Choosing N-representability conditions beyond P, Q and G: 10 electrons in 9 orbitals of the molecule [AlH2][Cl] with its Al–Cl bond stretched to 3.25 Å

The molecule AlClH₂ (SMILES [AlH2][Cl]), with its Al–Cl bond stretched from 2.01 to 3.25 Å. It lies in the yz plane. Bond lengths in Å: Al–H3, Al–H4 1.54. We keep 10 electrons in 9 localized RHF/cc-pVDZ orbitals, and freeze the other 22. Filled in the mean field: 1 = σ(Al–H3), 2 = σ(Al–H4), 3 = σ(Al–Cl), 4 = px(Cl), 5 = py(Cl). Empty: 6 = px(Al), 7 = σ*(Al–Cl), 8 = σ*(Al–H3), 9 = σ*(Al–H4).

H = Σ h_pq E_pq + ½ Σ (pq|rs)(E_pq E_rs − δ_qr E_ps), where E_pq = a_p†a_q + b_p†b_q, and a and b annihilate up and down electrons. Our bounds are for this finite model, defined by these rounded integrals, with h_pq = h_qp, (pq|rs) = (qp|rs) = (rs|pq) and all others zero. Repulsion integrals under 15 were replaced by their mean field. All energies are in millihartree.
h11 = −2453, h22 = −2453, h33 = −3144, h44 = −3093, h55 = −3096, h66 = −2088, h77 = −2384, h88 = −1972, h99 = −1972, h12 = −61, h13 = −2, h15 = −2, h17 = −7, h18 = 14, h19 = −51, h23 = −2, h25 = 2, h27 = −7, h28 = −51, h29 = 14, h37 = 297, h38 = 64, h39 = 64, h46 = 114, h58 = 52, h59 = −52, h78 = −158, h79 = −158, h89 = −134
(11|11) = 551, (11|22) = 240, (11|33) = 164, (11|44) = 132, (11|55) = 132, (11|66) = 284, (11|77) = 259, (11|88) = 463, (11|99) = 251, (22|22) = 551, (22|33) = 164, (22|44) = 132, (22|55) = 132, (22|66) = 284, (22|77) = 259, (22|88) = 251, (22|99) = 463, (33|33) = 461, (33|44) = 414, (33|55) = 415, (33|66) = 190, (33|77) = 282, (33|88) = 183, (33|99) = 183, (44|44) = 510, (44|55) = 455, (44|66) = 155, (44|77) = 234, (44|88) = 147, (44|99) = 147, (55|55) = 511, (55|66) = 153, (55|77) = 234, (55|88) = 148, (55|99) = 148, (66|66) = 311, (66|77) = 264, (66|88) = 280, (66|99) = 280, (77|77) = 304, (77|88) = 264, (77|99) = 264, (88|88) = 430, (88|99) = 258, (99|99) = 430
(16|16) = 23, (17|17) = 17, (18|18) = 111, (26|26) = 23, (27|27) = 17, (29|29) = 111, (34|34) = 29, (35|35) = 29, (37|37) = 63, (45|45) = 28, (67|67) = 18, (68|68) = 26, (69|69) = 26, (78|78) = 24, (79|79) = 24, (89|89) = 15
(11|13) = −15, (11|18) = −101, (11|19) = −21, (11|27) = −16, (11|28) = 36, (11|29) = 25, (11|37) = 40, (11|38) = 31, (11|79) = −33, (11|89) = 25, (22|17) = −16, (22|18) = 25, (22|19) = 36, (22|23) = −15, (22|28) = −21, (22|29) = −101, (22|37) = 40, (22|39) = 31, (22|78) = −33, (22|89) = 25, (33|17) = 19, (33|18) = 18, (33|27) = 19, (33|29) = 18, (33|37) = −77, (33|38) = −23, (33|39) = −23, (33|46) = −17, (33|78) = 27, (33|79) = 27, (44|37) = −95, (44|38) = −26, (44|39) = −26, (44|46) = −30, (44|58) = −16, (44|59) = 16, (44|78) = 23, (44|79) = 23, (55|37) = −95, (55|38) = −26, (55|39) = −26, (55|46) = −25, (55|58) = −19, (55|59) = 19, (55|78) = 23, (55|79) = 23, (66|18) = 27, (66|29) = 27, (66|37) = 41, (77|18) = 25, (77|29) = 25, (77|37) = 22, (88|18) = −83, (88|19) = −16, (88|28) = 26, (88|29) = 23, (88|37) = 39, (88|38) = 27, (88|79) = −20, (88|89) = 16, (99|18) = 23, (99|19) = 26, (99|28) = −16, (99|29) = −83, (99|37) = 39, (99|39) = 27, (99|78) = −20, (99|89) = 16
(16|68) = 22, (17|78) = 16, (26|69) = 22, (27|79) = 16, (37|38) = 15, (37|39) = 15

How cheaply can we bound the energy E of the lowest singlet to within 0.3? The variational 2-RDM (two-electron reduced density matrix) lower bound, or bootstrap, is a semidefinite program. Its unknowns are the one- and two-body moments (expectation values), and it minimizes ⟨H⟩ under conditions that the true state meets. The moments that it finds, the minimizer, need not be those of any state. They can be taken real, and averaged over spin rotations and the changes of orbitals' signs that leave H unchanged. We start with the sum rules ⟨N⟩ = 10, ⟨E_pq N⟩ = 10⟨E_pq⟩ and ⟨S²⟩ = 0, and with ⟨O†O⟩ ≥ 0 for every O that removes two electrons (the P condition), adds two (Q) or moves one (G). At each step we try further conditions, going on to larger ones, up to a limit, if none gains much. We shortlist them by their results, and from that list keep the cheapest that meets the target, or else the cheapest that gains at least three quarters as much as the best.

For orbital 1, say, α1 = a1†a1, β1 = b1†b1, α1′ = 1 − α1, n1 = E11, m1 = 2 − n1, S1 is its spin, and z1, s1 and d1 project on zero, single and double occupation. A configuration lists the number of electrons in each orbital. The upper bound comes from a truncated configuration-interaction (CI) trial state, here CI with at most two singly occupied orbitals, at −16580.687. Its main configurations, with their weights rounded down, are 222220000 95.0%, 220220200 1.4%, 022220020 1.0%, 202220002 1.0%, 221220100 0.49%, 220220110 0.22%. We build several such states with the help of full CI, which is affordable here, and pick one with a small error. Full CI also guides the search, by showing how much is left to gain. Numbers are computed in floating point unless they are called proved. Proved bounds are rounded outwards. Unproved energies and gains can be off by 1 in their last digit, as we round them so that they add up. Working uses the printed numbers, an expectation value given without working uses the unrounded moments, and a 0 may be a small number rounded.

Step 1. P, Q and G give −16584.614, which leaves a gap of 3.927. We show a few of the moments, rounded, in units of 10⁻⁴. We mostly pick ones that differ a lot from the trial state's, or that a test below depends on.
moment | meaning | trial state | minimizer
m1m3 | holes in σ(Al–H3) times holes in σ(Al–Cl) | 10 | 309
m1n7 | holes in σ(Al–H3) times electrons in σ*(Al–Cl) | 24 | 276
m2m3 | holes in σ(Al–H4) times holes in σ(Al–Cl) | 10 | 309
m3n7 | holes in σ(Al–Cl) times electrons in σ*(Al–Cl) | 748 | 901
m3n8 | holes in σ(Al–Cl) times electrons in σ*(Al–H3) | 65 | 305
E81² | a pair from σ(Al–H3) to σ*(Al–H3) | −2043 | −2201
E92² | a pair from σ(Al–H4) to σ*(Al–H4) | −2043 | −2201
Against the trial state, the minimizer changes the terms of H that move no electrons by +10.83. Among the others, it saves most on moving a pair from σ(Al–H3) to σ*(Al–H3) (−1.76), then a pair from σ(Al–H4) to σ*(Al–H4) (−1.76), then an electron from σ(Al–Cl) to σ*(Al–Cl) (−1.30).
With K = n6 + n7 + n8 + n9 electrons excited, ⟨K(K − 1)⟩/⟨K⟩ would be 1 for double excitations alone. It is 0.98 in the trial state and 2.40 in the minimizer, whose excitations come in larger bunches.

To find the numbered tests, we scan thousands of simple inequalities at the minimizer, and pick a few that it breaks, favouring short ones with a large estimated gain.

Erdahl's T1 condition is ⟨O†O + OO†⟩ ≥ 0 for any sum O of products of three annihilators. The three-body terms cancel.
(1) This tests the amplitude for moving an electron from σ*(Al–Cl) to σ*(Al–H4) with the T1 operators u = a3a7a8, v = a2a3a8 and w = a3a8a9, writing (u,v) for ⟨u†v + vu†⟩.
(u,u) = ⟨α3α7α8 + α3′α7′α8′⟩ = ⟨½ m3 − ¼ m3n7 − ¼ m3n8 + ¼ n7n8 + ⅓ S3·S7 + ⅓ S3·S8 + ⅓ S7·S8⟩ = ½(563) − ¼(901) − ¼(305) + ¼(230) + ⅓(−51) + ⅓(−7) + ⅓(−26) = 9.5
(v,v) = ⟨α2α3α8 + α2′α3′α8′⟩ = ⟨½ n8 + ¼ m2m3 − ¼ m2n8 − ¼ m3n8 + ⅓ S2·S3 + ⅓ S2·S8 + ⅓ S3·S8⟩ = ½(309) + ¼(309) − ¼(213) − ¼(305) + ⅓(−1) + ⅓(0) + ⅓(−7) ≈ 100
(w,w) = ⟨α3α8α9 + α3′α8′α9′⟩ = ⟨½ m3 − ¼ m3n8 − ¼ m3n9 + ¼ n8n9 + ⅓ S3·S8 + ⅓ S3·S9 + ⅓ S8·S9⟩ = ½(563) − ¼(305) − ¼(305) + ¼(195) + ⅓(−7) + ⅓(−7) + ⅓(−5) ≈ 171
(u,v) = ⟨a7†a2α3′ − a7†a2α8⟩ = ⟨⅙ E72m3 − ⅙ E72n8 + ⅙ E73E32 + ⅙ E82E78⟩ = ⅙(41) − ⅙(−133) + ⅙(18) + ⅙(82) ≈ 46
(u,w) = ⟨a9†a7α3′ − a9†a7α8⟩ = ⟨⅙ E97m3 − ⅙ E97n8 + ⅙ E93E37 + ⅙ E87E98⟩ = ⅙(224) − ⅙(−15) + ⅙(137) + ⅙(17) = 65.5
(v,w) = ⟨−a9†a2α3′ + a9†a2α8⟩ = ⟨−⅙ E92m3 + ⅙ E92n8 − ⅙ E93E32 − ⅙ E82E98⟩ = −⅙(15) + ⅙(−9) − ⅙(−1) − ⅙(24) ≈ −7.8
For O = 3u − v − w, (O,O) = 9(9.5) + 100 + 171 − 6(46) − 6(65.5) + 2(−7.8) ≈ −328, which is impossible. The trial state gives 107. Mixing in 328/435 ≈ 75% of the trial state would repair it, so alone it can close at most that much of the gap.

T2 is like T1, but for products of a creator followed by two annihilators. T2′ extends T2 by letting each of its two squares add its own single annihilators, on any of the same orbitals, to O. Braces limit O to some orbitals. Three sets in braces give the orbitals for each of O's three factors. Doublet or quartet limits O to that spin.
A condition's cost is its number of Lagrange multipliers: one for an equation or inequality, and r(r + 1)/2 for each spin block with r rows, which makes 10044 for P, Q and G. Its least eigenvalue is that of its matrix at the current minimizer, in the moments' units, with a row for each distinct product of operators. Its gain is the rise in the bound when we add it and solve again.
To search for good orbitals for a type of condition, we estimate the gains of many choices, solve with up to three of the most promising, and list the best. Other candidates may just take the orbitals of a numbered test. In all we solve with 12 conditions, and list 7.
condition | cost | least eigenvalue | gain
(1) alone | 1 | – | 0.166
T1 on {3}{8}{2,7,9} | 27 | −30 | 0.169
T2′ on {1,2,7}†{1}{2,7} | 192 | −22 | 0.145
quartet T1 on {1,2,3,7,8,9} | 210 | −34 | 0.807
T1 on {1,2}{2,7}{7,8,9} | 218 | −39 | 0.438
T2 on {1,2,7} | 423 | −27 | 0.183
T2 on {1,2,7,9}†{1}{2,7,8,9} | 664 | −27 | 0.508
We keep quartet T1 on {1,2,3,7,8,9}, and the gap falls to 3.120.

Step 2.
moment | meaning | trial state | minimizer
m1m2 | holes in σ(Al–H3) times holes in σ(Al–H4) | 8 | 239
m1n6 | holes in σ(Al–H3) times electrons in px(Al) | 23 | 173
m1n7 | holes in σ(Al–H3) times electrons in σ*(Al–Cl) | 24 | 238
E81² | a pair from σ(Al–H3) to σ*(Al–H3) | −2043 | −2145
E92² | a pair from σ(Al–H4) to σ*(Al–H4) | −2043 | −2145
⟨K(K − 1)⟩/⟨K⟩ is 2.27, against 0.98 in the trial state.

(2) This tests the amplitude for moving a pair from σ(Al–H3) to σ*(Al–H3) with the T1 operators u = a1b1a6, v = a3b3a6 and w = a6a8b8.
(u,u) = ⟨α1β1α6 + α1′β1′α6′⟩ = ⟨½ n6 + z1 − ½ m1n6⟩ = ½(101) + 144 − ½(173) = 108
(v,v) = ⟨α3β3α6 + α3′β3′α6′⟩ = ⟨½ n6 + z3 − ½ m3n6⟩ = ½(101) + 227 − ½(129) = 213
(w,w) = ⟨α6α8β8 + α6′α8′β8′⟩ = ⟨1 − ½ n6 − n8 + d8 + ½ n6n8⟩ = 10000 − ½(101) − 292 + 121 + ½(104) = 9830.5
(u,v) = ⟨a3†b3†b1a1⟩ = ⟨½ E31²⟩ = ½(90) = 45
(u,w) = ⟨a8†b8†b1a1⟩ = ⟨½ E81²⟩ = ½(−2145) = −1072.5
(v,w) = ⟨a8†b8†b3a3⟩ = ⟨½ E83²⟩ = ½(20) = 10
For O = 9u − 2v + w, (O,O) = 81(108) + 4(213) + 9830.5 − 36(45) + 18(−1072.5) − 4(10) = −1534.5, which is impossible. The trial state gives 841.

We solve with 18 conditions, and list 10.
condition | cost | least eigenvalue | gain
T1 on {6}{1,3,8}{1,3,8} | 51 | −19 | 0.032
T2′ on {1,2,9}†{2}{1,9} | 192 | −10 | 0.076
T1 on {1,2}{2,9}{7,8,9} | 218 | −13 | 0.079
T1 on {1,3,6,8} | 220 | −19 | 0.069
T2′ on {1,2,9} | 606 | −29 | 0.114
quartet T1 on {1,2,3,6,7,8,9} | 630 | −6.0 | 0.011
T2 on {1,2,7,8,9}†{2}{1,2,8,9} | 750 | −13 | 0.223
T1 on {1,2,7,8,9} | 875 | −25 | 0.344
T2′ on {1,2,9}†{1,2}{2,7,8,9} | 1771 | −29 | 0.413
T1 on {2,6,9}{6,7,8,9}{1,2,7,8,9} | 1901 | −25 | 0.570
We keep T1 on {2,6,9}{6,7,8,9}{1,2,7,8,9}, and the gap falls to 2.550.

Step 3.
moment | meaning | trial state | minimizer
m1m3 | holes in σ(Al–H3) times holes in σ(Al–Cl) | 10 | 225
m1n6 | holes in σ(Al–H3) times electrons in px(Al) | 23 | 142
m1n7 | holes in σ(Al–H3) times electrons in σ*(Al–Cl) | 24 | 247
m2n6 | holes in σ(Al–H4) times electrons in px(Al) | 23 | 113
E73 | an electron from σ(Al–Cl) to σ*(Al–Cl) | 845 | 879
⟨K(K − 1)⟩/⟨K⟩ is 2.10, against 0.98 in the trial state.

(3) This tests the amplitude for moving a pair from σ(Al–H3) to σ*(Al–H3) with the T1 operators u = a1b1a6, v = a2b2a6, w = a6a8b8 and x = a6a9b9.
(u,u) = ⟨α1β1α6 + α1′β1′α6′⟩ = ⟨½ n6 + z1 − ½ m1n6⟩ = 116
(v,v) = ⟨α2β2α6 + α2′β2′α6′⟩ = ⟨½ n6 + z2 − ½ m2n6⟩ = 127
(w,w) = ⟨α6α8β8 + α6′α8′β8′⟩ = ⟨1 − ½ n6 − n8 + d8 + ½ n6n8⟩ = 9832
(x,x) = ⟨α6α9β9 + α6′α9′β9′⟩ = ⟨1 − ½ n6 − n9 + d9 + ½ n6n9⟩ = 9816
(u,v) = ⟨a2†b2†b1a1⟩ = ⟨½ E21²⟩ = 17
(u,w) = ⟨a8†b8†b1a1⟩ = ⟨½ E81²⟩ = −1062
(u,x) = ⟨a9†b9†b1a1⟩ = ⟨½ E91²⟩ = 25
(v,w) = ⟨a8†b8†b2a2⟩ = ⟨½ E82²⟩ = 9
(v,x) = ⟨a9†b9†b2a2⟩ = ⟨½ E92²⟩ = −1058
(w,x) = ⟨a9†b9†b8a8⟩ = ⟨½ E98²⟩ = −4
For O = 10u − 8v + w − x, (O,O) = 100(116) + 64(127) + 9832 + 9816 − 160(17) + 20(−1062) − 20(25) − 16(9) + 16(−1058) − 2(−4) = −2148, which is impossible. The trial state gives 721. So alone it can close at most 2148/2869 ≈ 75% of the gap.

We can ask that a few orbitals have a positive reduced density matrix, with only the electron numbers and spins that the other orbitals can complete. Its higher moments are new unknowns, shared with any other condition on those orbitals. A density matrix has a row for each allowed state. Higher moments are chosen to make the least eigenvalue as large as possible, even where kept conditions share them.
We solve with 19 conditions, and list 12.
condition | cost | least eigenvalue | gain
(3) alone | 1 | – | 0.036
(3) with any coefficients | 10 | −14 | 0.051
T2 on {1,2,8,9}†{1,8}{7,8} | 484 | −11 | 0.069
T2′ on {1,7,8} | 606 | −21 | 0.077
quartet T1 on {1,2,3,4,6,7,8,9} | 1596 | −1.8 | 0.002
T2′ on {1,2,3,7,8,9}†{1,8}{7,8} | 1656 | −37 | 0.294
T2′ on {1,2,9}†{1,2}{2,7,8,9} | 1771 | −18 | 0.205
T1 on {1,2,3}{3,7,8,9}{1,3,7,8,9} | 1786 | −34 | 0.389
density matrices of {1,2,7,8} and {1,2,7,9} | 1890 | −1.3 | 1.116
T1 on {1,2,3,7,8,9} | 2695 | −35 | 0.564
quartet T1 | 3570 | −3.9 | 0.004
T2 on {1,2,3,7,8,9}†{1,2,8}{1,2,7,8} | 4761 | −53 | 0.608
We keep the density matrices of {1,2,7,8} and {1,2,7,9}, and the gap falls to 1.434.

Step 4.
moment | meaning | trial state | minimizer
n6 | electrons in px(Al) | 23 | 81
m1m3 | holes in σ(Al–H3) times holes in σ(Al–Cl) | 10 | 86
m3n6 | holes in σ(Al–Cl) times electrons in px(Al) | 2 | 89
E73 | an electron from σ(Al–Cl) to σ*(Al–Cl) | 845 | 857
E87 | an electron from σ*(Al–Cl) to σ*(Al–H3) | 139 | 160
Against the trial state, the minimizer changes the terms of H that move no electrons by +5.91. Among the others, it saves most on moving an electron from σ(Al–Cl) to σ*(Al–Cl) (−0.88), then an electron from σ*(Al–Cl) to σ*(Al–H3) (−0.63), then an electron from σ*(Al–Cl) to σ*(Al–H4) (−0.61).
⟨K(K − 1)⟩/⟨K⟩ is 1.34, against 0.98 in the trial state.

We solve with 11 conditions, and list 7.
condition | cost | least eigenvalue | gain
quartet T1 | 3570 | −3.0 | 0.014
T2′ on {1,3,7,8,9}†{1,3,7}{1,3,8} | 3705 | −16 | 0.142
T2 on {1,3,7,8,9}†{1,3,9}{2,3,8} | 4475 | −10 | 0.061
T2 on {1,2,3,7,8,9}†{1,2,8}{1,2,7,8} | 4761 | −6.3 | 0.065
T1 on {1,2,3,6,7,8,9} | 6958 | −18 | 0.596
T1 on {6,7,8,9}{1,2,3,7,8,9}{1,2,3,4,6,8,9} | 11674 | −17 | 0.549
T2 on {1,2,3,7,8,9}†{1,3,9}{2,3,7,8} | 11802 | −15 | 0.313
The last addition has cut the gain of T2 on {1,2,3,7,8,9}†{1,2,8}{1,2,7,8} from 0.608 to 0.065. We keep T1 on {1,2,3,6,7,8,9}, and the gap falls to 0.838.

Step 5.
moment | meaning | trial state | minimizer
n6 | electrons in px(Al) | 23 | 50
m3n6 | holes in σ(Al–Cl) times electrons in px(Al) | 2 | 45
n6n7 | electrons in px(Al) times electrons in σ*(Al–Cl) | 1 | 45
E73 | an electron from σ(Al–Cl) to σ*(Al–Cl) | 845 | 861
E87 | an electron from σ*(Al–Cl) to σ*(Al–H3) | 139 | 156
⟨K(K − 1)⟩/⟨K⟩ is 1.16, against 0.98 in the trial state.

condition | cost | least eigenvalue | gain
density matrices of {3,4,6}, {3,6,7}, {4,5,6} and {4,6,7} | 420 | −0.61 | 0.025
T2 on {1,3,7,8,9}†{1,2,7}{1,2,3,7,8,9} | 11010 | −5.6 | 0.050
T1 on {3,6,8,9}{1,2,4,6,7,8}{1,2,4,6,7,8,9} | 11248 | −4.5 | 0.015
T1 on {6,7,8,9}{1,2,3,7,8,9}{1,2,3,4,6,8,9} | 11674 | −1.8 | 0.014
T2′ on {1,2,3,8,9}†{3,8,9}{1,2,3,7,8} | 11983 | −5.3 | 0.045
T1 on {1,2,3,4,6,7,8,9} | 15792 | −6.0 | 0.029
T2′ on {1,2,3,7,8,9}†{1,2,3,7,8}{1,2,3,7,9} | 27531 | −13 | 0.285
We keep T2′ on {1,2,3,7,8,9}†{1,2,3,7,8}{1,2,3,7,9}, and the gap falls to 0.553.

Step 6.
moment | meaning | trial state | minimizer
d6 | px(Al) doubly occupied | 11 | 17
m4 | holes in px(Cl) | 1 | 16
n6 | electrons in px(Al) | 23 | 40
S4·S6 | spin correlation of px(Cl) and px(Al) | 0 | −6
E73 | an electron from σ(Al–Cl) to σ*(Al–Cl) | 845 | 864

(4) An odd number of electrons in px(Cl) and py(Cl) leaves a net spin. With Y = m4 + m5 − 1 and T = S4 + S5 + 2 S6, Y + 2Tz is odd, so its square is at least 1, and averaging over rotations gives 3Y² + 4T² ≥ 3.
⟨Y²⟩ = ⟨1 − m4 − m5 + 2 z4 + 2 z5 + 2 m4m5⟩ = 10000 − 16 − 7 + 2(1) + 2(1) + 2(0) = 9981
⟨T²⟩ = ⟨¾ s4 + ¾ s5 + 3 s6 + 2 S4·S5 + 4 S4·S6 + 4 S5·S6⟩ = ¾(14) + ¾(5) + 3(6) + 2(0) + 4(−6) + 4(−1) = 4.25
⟨3Y² + 4T² − 3⟩ = 3(9981) + 4(4.25) − 30000 = −40, which is impossible. The trial state gives 0.

condition | cost | least eigenvalue | gain
(4) for every choice of orbitals | 252 | – | 0.013
quartet T1 | 3570 | −0.26 | 0.000
T2′ on {1,2,6,7,8,9}†{1,2,6,7,8}{1,2,6,7,8,9} | 28848 | −3.0 | 0.117
quartet T2 on {1,2,3,4,6,7,8}†{1,3,4,5,6,7,8,9}{2,3,4,5,6,7,8,9} | 31878 | −4.6 | 0.042
all of T1 | 32490 | −5.4 | 0.064
T2′ on {1,2,3,6,7,8,9} | 74781 | −6.8 | 0.317
We keep T2′ on {1,2,3,6,7,8,9}, and the gap falls to 0.236.

These six additions cost 113271, and meet the target. Leaving out each addition in turn would lose 0.000, 0.000, 0.000, 0.000, 0.000 and 0.317. So T2′ on {1,2,3,7,8,9}†{1,2,3,7,8}{1,2,3,7,9}, the costliest that the target can spare, could now be dropped, which would save 27531 and leave a gap of 0.236. For comparison, P, Q and G would leave 1.337 with all of T1 at a cost of 32490, or 0.172 with all of T2′ at a cost of 332028.

For the conditions that we kept, the Lagrange multipliers write H as a constant plus terms with nonnegative expectation values (a sum-of-squares certificate, too long to print). Rounding them and the trial state, checking in exact arithmetic and rounding the result outwards proves −16580.923 ≤ E ≤ −16580.687.
Evaluating the certificate in the trial state shows where the remaining gap is, rounded so as to add up: 0.007 in P, 0.055 in Q, 0.024 in G, 0.001 in quartet T1 on {1,2,3,7,8,9}, 0.003 in the density matrices of {1,2,7,8} and {1,2,7,9}, 0.006 in T1 on {1,2,3,6,7,8,9} and 0.140 in T2′ on {1,2,3,6,7,8,9}. The other conditions have under 0.001 each. Full CI gives −16580.805, so 0.118 of the gap is the trial state's own error.